Temple's bound for H₅⁴⁺ as a piece of the body-centred cubic lattice

Nuclei 1–5, each of charge 1, are fixed at (0,1,2), (1,0,1), (2,1,0), (3,2,1) and (4,3,2), in units of 4/√3. An electron in ℝ³, at distances r₁, …, r₅ from them, has H = −½Δ − 1/r₁ − … − 1/r₅ in atomic units. We enclose its ground energy E from a trial function's mean ⟨H⟩ and variance σ².

Bounds are rounded outwards (lower ones down, upper ones up), and gaps come from the printed numbers. Each basis's ⟨H⟩ and Eckart's numerator are rounded up, and ρ and Eckart's denominator down.

The point group is C₁, and no two sites are equivalent. The distances, which the sums use unrounded, are
site | to 1 | to 2 | to 3 | to 4 | to 5 | others' charge/distance, summed | ⟨H⟩ in its 1s orbital
1 | 0 | 4 | 6.53 | 7.66 | 10.3 | 0.630 | −1.13
2 | 4 | 0 | 4 | 6.53 | 10.1 | 0.752 | −1.25
3 | 6.53 | 4 | 0 | 4 | 8 | 0.778 | −1.28
4 | 7.66 | 6.53 | 4 | 0 | 4 | 0.784 | −1.28
5 | 10.3 | 10.1 | 8 | 4 | 0 | 0.571 | −1.07

If ρ is at most the next level, then ⟨(H−E)(H−ρ)⟩ ≥ 0, so E ≥ ⟨H⟩ − σ²/(ρ − ⟨H⟩) once ⟨H⟩ < ρ. Birman–Schwinger with N Sturmian shells on each of the 5 sites and a bounded tail certifies these floors under the first three levels:
N | lowest | second | third | time
2 | −2.73 | −2.73 | −2.73 | 60 ms
4 | −1.67 | −1.66 | −1.65 | 0.1 s
6 | −1.44 | −1.40 | −1.36 | 0.5 s
8 | −1.38 | −1.33 | −1.27 | 3.9 s
9 | −1.366 | −1.308 | −1.252 | 4.5 s
So take ρ = −1.31.

Now give each site Gaussians with exponents 0.015×2.5ʲ, j = 0–31 for s, 1–10 for p, 1–6 for d and 2–4 for f; the interval integrals take 11 s. Temple uses the Ritz vector, and Lehmann's bound is Temple's maximized over the basis, which grows in j or in angular momentum, whichever gives the smaller σ². The split is the percentage of σ² within 0.15 of a site, from 0.15 to 1.5, and beyond 1.5 (uncertified).
basis | size | ⟨H⟩ | σ² ≤ | split | Temple | Lehmann | its gap/(−E)
s, j≤3 | 20 | −1.265 | 0.211 | 37/52/11 | none | none | –
sp, j≤3 | 65 | −1.282 | 0.189 | 39/53/8 | none | none | –
sp, j≤6 | 125 | −1.338 | 0.183 | 87/13/<1 | −7.88 | −7.13 | 432%
sp, j≤10 | 205 | −1.340 | 0.0401 | 97/1/2 | −2.68 | −2.55 | 90%
sp, j≤15 | 230 | −1.340 | 0.00524 | 78/5/17 | −1.52 | −1.51 | 13%
sp, j≤20 | 255 | −1.3407 | 0.00163 | 28/17/55 | −1.394 | −1.389 | 3.6%
spd, j≤20 | 405 | −1.3415 | 0.000519 | 80/4/16 | −1.358 | −1.358 | 1.2%
spd, j≤25 | 430 | −1.34150 | 0.000147 | 29/15/56 | −1.3462 | −1.3458 | 0.32%
spdf, j≤25 | 535 | −1.34154 | 6.17×10⁻⁵ | 69/10/21 | −1.3435 | −1.3434 | 0.14%
spdf, j≤31 | 565 | −1.341542 | 2.24×10⁻⁵ | 14/28/58 | −1.34226 | −1.34213 | 0.044%
In the last row Temple's bound is 2.24×10⁻⁵/0.0315 ≈ 0.00071 under ⟨H⟩, and beats the Sturmian floor −1.366.

Raising the top exponent from 143 to 13970 divides σ² by 7.7 and lifts Temple's bound by 1.2, while the unrounded ⟨H⟩ moves by 1×10⁻⁵. A missing cusp costs variance in proportion to (charge × ψ)² at the site. The best ψ has |ψ| = 0.048 at {1}, |ψ| = 0.22 at {2}, |ψ| = 0.37 at {3}, |ψ| = 0.28 at {4} and |ψ| = 0.030 at {5}, which, counting every site, predicts shares of 1%, 18%, 51%, 29% and <1%; within 0.15 of the sites, the row sp, j≤10 has 1%, 18%, 51%, 30% and <1%.

Leaving out some of the 565 functions moves the two unrounded bounds as follows:
left out | ⟨H⟩ rises by | Lehmann falls by
j>10 | 1.0×10⁻⁵ | 1.1
exponents up to 0.0375 | 4.6×10⁻⁷ | 2.6×10⁻⁵
p | 0.0021 | 0.10
d | 0.00063 | 0.028
f | 3.8×10⁻⁵ | 0.0024
those on {1} | 0.00061 | 0.0057
those on {2} | 0.0088 | 0.041
those on {3} | 0.030 | 15
those on {4} | 0.013 | 0.070
those on {5} | 0.00025 | 0.0038

The second level's floor from N = 6, −1.40, is under E itself and can't serve as ρ. With ρ = −1.33 from N = 8, Temple's last gap would be 0.0019 in place of 0.00071. Lehmann's method with two levels under ρ = −1.26 gives E ≥ −1.34177. Its floor for the second level, with the second Ritz value, puts that level in [−1.2762, −1.2751], which is [0.0653, 0.0667] above E. By Eckart's inequality, at most (⟨H⟩ − E)/(ρ − E) ≤ 0.00023/0.0317 ≤ 0.0073 of the last Ritz vector's squared norm lies outside the true state. Altogether −1.34177 ≤ E ≤ −1.341542.